Stretching zero-point energy of trichloro(methyl)germane

Consider the 7 bonds of trichloro(methyl)germane (SMILES [CH3][Ge]([Cl])([Cl])[Cl]), leaving out all other motion: 1, 2 and 3 are Ge–Cl (2.165 Å, a = 1.47 Å⁻¹); 4 is C–Ge (1.943 Å, a = 1.52 Å⁻¹); 5, 6 and 7 are C–H (1.099 Å, a = 1.92 Å⁻¹). With Δrᵢ a bond's extension and aᵢ its Morse parameter, let xᵢ = aᵢΔrᵢ ∈ ℝ, pᵢ = −i∂/∂xᵢ and yᵢ = 1 − exp(−xᵢ). Wilson's kinetic matrix and B3LYP/def2-SVP force constants, rounded and without couplings under 0.4%, give symmetric matrices g and f. In cm⁻¹, H = p·gp + y·fy, with

p·gp = 1.53(p₁² + p₂² + p₃²) + 3.77p₄² + 66.8(p₅² + p₆² + p₇²) − 0.3(p₁p₂ + p₁p₃ + p₂p₃) − 0.37(p₁p₄ + p₂p₄ + p₃p₄) − 2.7(p₄p₅ + p₄p₆ + p₄p₇) − 3.5(p₅p₆ + p₅p₇ + p₆p₇),
y·fy = 29600(y₁² + y₂² + y₃²) + 29500y₄² + 37000(y₅² + y₆² + y₇²) + 2400(y₁y₂ + y₁y₃ + y₂y₃) + 630(y₁y₄ + y₂y₄ + y₃y₄) + 300(y₄y₅ + y₄y₆ + y₄y₇).

Bound its lowest eigenvalue E. All claims are about this model, not about experiment.

Bounds, including any figure marked "at least", are rounded outwards (lower ones down, upper ones up); within lower bounds, ε and d·η/2 are rounded up, and the bonds' energies down. The percentages below come from the printed numbers.

Uncoupled, each bond would be a Morse oscillator with energy √(gᵢᵢfᵢᵢ) − gᵢᵢ/4, in all 3·212.427 + 332.547 + 3·1555.432 = 5636.124. Since |2gᵢⱼpᵢpⱼ| ≤ ε(gᵢᵢpᵢ² + gⱼⱼpⱼ²) for ε = |gᵢⱼ|/√(gᵢᵢgⱼⱼ), and likewise for f, paying for the cross terms leaves the shares (0.724, 0.724, 0.724, 0.508, 0.86, 0.86, 0.86) of the gᵢᵢ and (0.907, 0.907, 0.907, 0.952, 0.995, 0.995, 0.995) of the fᵢᵢ. So E ≥ 3·172.17 + 231.43 + 3·1439.92 = 5067.7, and with one quantum in bond 1 the next level is at least 5410.38.

Completing a square with any vector field F(x) gives p·gp ≥ div F − F·g⁻¹F. Take F = N(y − η) for a matrix N with diagonal d, so that div F = Σdᵢ(1 − yᵢ), and put η = f⁻¹d/2. What remains is a quadratic form, and

E ≥ tr N − d·η/2 whenever f − Nᵀg⁻¹N ⪰ 0.

For N = diag(185.3, 185.3, 185.3, 216.3, 1491.6, 1491.6, 1491.6) that matrix has the pivots 6450, 6100, 5530, 14900, 3030, 2270, 1.24, and E ≥ 5247 − 46.22. The choice N = √(gf) makes the matrix vanish. Its trace is half the sum of the harmonic frequencies 390.7, 436.9, 436.9, 661.7, 3061.7, 3185.2, 3185.2, which before their rounding is at least 5679.063. It has d = (211.38, 211.38, 211.38, 329.96, 1571.65, 1571.65, 1571.65) and η = (0.00325, 0.00325, 0.00325, 0.00516, 0.0212, 0.0212, 0.0212), whose unrounded values give d·η/2 ≤ 51.904.

From above, take the product of exp(−bᵢ(1 − mᵢ)xᵢ + bᵢyᵢ), with b = (139.1, 139.1, 139.1, 88.46, 23.53, 23.53, 23.53) and means ⟨y⟩ = m = (0.00327, 0.00327, 0.00327, 0.00522, 0.0212, 0.0212, 0.0212). Its energy is 2791.79 (kinetic) + 2792.71 (variances) + 51.85 (m·fm). Ritz's method multiplies it by polynomials in y. Each distance below is to the best opposite bound, 5627.159 or 5627.183, relative to the anharmonic correction 51.904.

method | bound | distance | time
N diagonal | ≥ 5200.78 | 822% | 40 ms
N on bonds that meet (31 entries) | ≥ 5626.39 | 1.5% | 50 ms
N full (49 entries) | ≥ 5627.159 | 0.046% | 30 ms
degree 0 (1 function) | ≤ 5636.4 | 18% | 70 ms
degree 2 (36 functions) | ≤ 5627.38 | 0.43% | 60 ms
degree 4 (330 functions) | ≤ 5627.186 | 0.052% | 80 ms
degree 6 (1716 functions) | ≤ 5627.183 | 0.046% | 200 ms

Temple's inequality cannot start, since 5410.38 is 217 below the trial energy. So 5627.159 ≤ E ≤ 5627.183 for trichloro(methyl)germane, and the uncoupled value is too high by at least 8.9.

Forcing some entries of N to zero, and maximizing its trace again, shows what the 5 kinds of pair with the largest |NᵢⱼNⱼᵢ| are worth; the loss is the fall in the lower bound. Couplings are relative to the geometric mean of the diagonal, and the correlation of the y's is the Ritz state's.

pairs | bonds | in g | in f | correlation | loss
(5,6) (5,7) (6,7) | C–H, C–H | −0.026 | 0 | −0.013 | 120
(4,5) (4,6) (4,7) | C–Ge, C–H | −0.085 | 0.005 | −0.035 | 100
(1,4) (2,4) (3,4) | Ge–Cl, C–Ge | −0.077 | 0.011 | −0.044 | 34
(1,2) (1,3) (2,3) | Ge–Cl, Ge–Cl | −0.098 | 0.041 | −0.070 | 41
(1,5) (2,7) (3,6) | Ge–Cl, C–H | 0 | 0 | −0.0002 | 0.22

For other masses, recalculate the full N, and the Ritz value at degree 6 with b and m adapted to the new g. A deuteron on bond 5 makes g₅₅ = 35.99 and 5215.501 ≤ E ≤ 5215.528.

Gaps and ratios use the printed bounds unless stated. Intermediate decimals and uncertified values are each rounded from full precision. The final lower bound is that of the full N, kept to eight decimals.